Free energy of the repulsive lattice gas on the square-centred square–octagon lattice with two types of bond

The infinite square-centred square–octagon lattice has sites A to E in each cell (x,y). With a bare letter meaning cell 0, the bonds of type 1 are the translates of A–B, A–C, A–D, B–C, B–E, C–D, C–E and D–E; those of type 2 are the translates of A–E(0,−1) and B–D(−1,0). Each site holds n = 0 or 1 particles. The Boltzmann weight has a factor (1/5)^(nᵢnⱼ) for each bond of type 1 and (7/8)^(nᵢnⱼ) for each bond of type 2. Z sums these weights on a box of N sites with free boundaries. Bound p = lim (ln Z)/N, which is −βf per site.

Bounds are rounded outwards (lower ones down, upper ones up). Gaps and percentages come from the printed numbers.

Give the states 0, 1 independent probabilities (3/4, 1/4) on A, B, D and E; (5/6, 1/6) on C. By Gibbs–Bogoliubov, p is at least any state's entropy plus its mean log weight, here 0.5400 + (1/12) ln(1/5) + (1/40) ln(7/8), so p ≥ 0.4025.

Order the sites by y, then x, then letter, and write the weight as a product of one factor W per site, which depends on that site and on a few earlier ones, its shield. Summing over the last site turns its W into a number R(shield), and so on backwards, so each site multiplies Z by between min R and max R. Moving a positive factor from some sites in one W to their translates in another leaves p unchanged, and can make R more even. Each site is numbered 0, and its shield 1, 2, … is the first k of its list, but always includes those before the semicolon, with which it interacts.
A: E(0,−1); D(−1,0), E(1,−1), E(−1,0), E(2,−1)
B: A, D(−1,0); E(1,−1), E(−1,0), E(2,−1)
C: B, A; E(1,−1), E(−1,0), E(2,−1)
D: C, A; B, E(1,−1), E(2,−1)
E: D, C, B; E(−1,0), E(−2,0)

With nothing moved, only the sites that interact with site 0 matter.
A: W = (7/8)^(n₀n₁), so R(0) = 2, R(1) = 1 + 7/8 = 15/8.
B: W = (1/5)^(n₀n₁) · (7/8)^(n₀n₂), so R(00) = 2, R(01) = 1 + 7/8 = 15/8, R(10) = 1 + 1/5 = 6/5, R(11) = 1 + 7/40 = 47/40.
C: W = (1/5)^(n₀n₁ + n₀n₂), so R(00) = 2, R(01) = R(10) = 1 + 1/5 = 6/5, R(11) = 1 + 1/25 = 26/25.
D: W = (1/5)^(n₀n₁ + n₀n₂), so R(00) = 2, R(01) = R(10) = 1 + 1/5 = 6/5, R(11) = 1 + 1/25 = 26/25.
E: W = (1/5)^(n₀n₁ + n₀n₂ + n₀n₃), so R(000) = 2, R(001) = R(010) = R(100) = 1 + 1/5 = 6/5, R(011) = R(101) = R(110) = 1 + 1/25 = 26/25, R(111) = 1 + 1/125 = 126/125.
Hence 15/8 × 47/40 × 26/25 × 26/25 × 126/125 ≤ e^(5p) ≤ 2 × 2 × 2 × 2 × 2, and 0.175 ≤ p ≤ 0.694.

At k = 1, move factors from 1 of B to 0 of A; 2 of C to 0 of A; 1 of C to 0 of B; 2 of D to 0 of A; 1 of D to 0 of C; 3 of E to 0 of B; 2 of E to 0 of C; 1 of E to 0 of D and 1,2 of D to 0,2 of C.
A: W = (7/8)^(n₀n₁) · (7/10)^n₀ · (5/6)^n₀ · (7/11)^n₀, so R(0) = 1 + 0.371 = 1.371, R(1) = 1 + 0.325 = 1.325.
B: W = (1/5)^(n₀n₁) · (7/8)^(n₀n₂) · (10/7)^n₁ · (4/5)^(2n₀), so R(00) = 1 + 16/25 = 41/25, R(01) = 1 + 14/25 = 39/25, R(10) = 10/7 + 32/175 = 282/175, R(11) = 10/7 + 4/25 = 278/175.
C: W = (1/5)^(n₀n₁ + n₀n₂) · (6/5)^n₂ · (5/4)^(−n₀ + n₁) · (7/11)^n₀ · (7/5)^(n₀n₂), so R(00) = 1 + 0.509 = 1.509, R(01) = 1.200 + 0.171 = 1.371, R(10) = 1.250 + 0.127 = 1.377, R(11) = 1.500 + 0.043 = 1.543.
D: W = (1/5)^(n₀n₁ + n₀n₂) · (11/7)^(n₁ + n₂) · (4/5)^n₀ · (5/7)^(n₁n₂), so R(00) = 1 + 0.800 = 1.800, R(01) = R(10) = 1.5714 + 0.2514 ≈ 1.823, R(11) = 1.764 + 0.056 = 1.820.
E: W = (1/5)^(n₀n₁ + n₀n₂ + n₀n₃) · (5/4)^(n₁ + n₂ + n₃), so R(000) = 2, R(001) = R(010) = R(100) = 5/4 + 1/4 = 3/2, R(011) = R(101) = R(110) = 25/16 + 1/16 = 13/8, R(111) = 125/64 + 1/64 = 63/32.
Hence, rounding outwards, 1.324 × 39/25 × 1.371 × 1.800 × 3/2 ≤ e^(5p) ≤ 1.372 × 41/25 × 1.543 × 1.823 × 2, and 0.406 ≤ p ≤ 0.508.

Next, arbitrary moved factors are optimized for each side separately, the lower one by a local search. The upper bound is then the Markov entropy decomposition, which replaces the entropy per site by that of a site given its shield. Gaps are relative to Δ = p − 0.0360, the gain over uniformly random states, which is 0.418 at the midpoint of the best bounds.
k | shield states | p ≥ | p ≤ | gap/Δ | time
1 | 22 | 0.446 | 0.467 | 5.0% | 0.1 s
2 | 24 | 0.447 | 0.466 | 4.5% | 0.2 s
3 | 40 | 0.453953 | 0.454001 | 0.011% | 0.2 s
4 | 80 | 0.45398730 | 0.45398755 | 6.0×10⁻⁵% | 0.2 s
5 | 160 | 0.453987359 | 0.453987425 | 1.6×10⁻⁵% | 0.2 s

The Bethe approximation, 0.4617, lies 1.8% of Δ above the best upper bound. At k = 5, the upper bound is 0.694 with nothing moved, 0.5142 with one-site factors, 0.454513 with pairs, 0.453987427 with triples, no better with four-site factors and 0.453987425 with all.

The local distribution that attains the k = 5 upper bound has, uncertified, ⟨nᵢnⱼ⟩ = 0.027 on type 1, ⟨nᵢnⱼ⟩ = 0.071 on type 2 and ⟨nᵢ⟩ = 0.261, against 0.052, 0.063 and 0.233 in the product state. With an added weight w^(nᵢ) for each site, the bounds on p are these.
w | product state ≥ | k = 5 ≥ | k = 5 ≤
4/5 | 0.352 | 0.39814632 | 0.39814637
7/8 | 0.372 | 0.42001033 | 0.42001039
10/11 | 0.380 | 0.42956470 | 0.42956476
1 | 0.402 | 0.45398735 | 0.45398743
11/10 | 0.425 | 0.47926371 | 0.47926379
8/7 | 0.434 | 0.48963993 | 0.48964002
5/4 | 0.456 | 0.51450604 | 0.51450615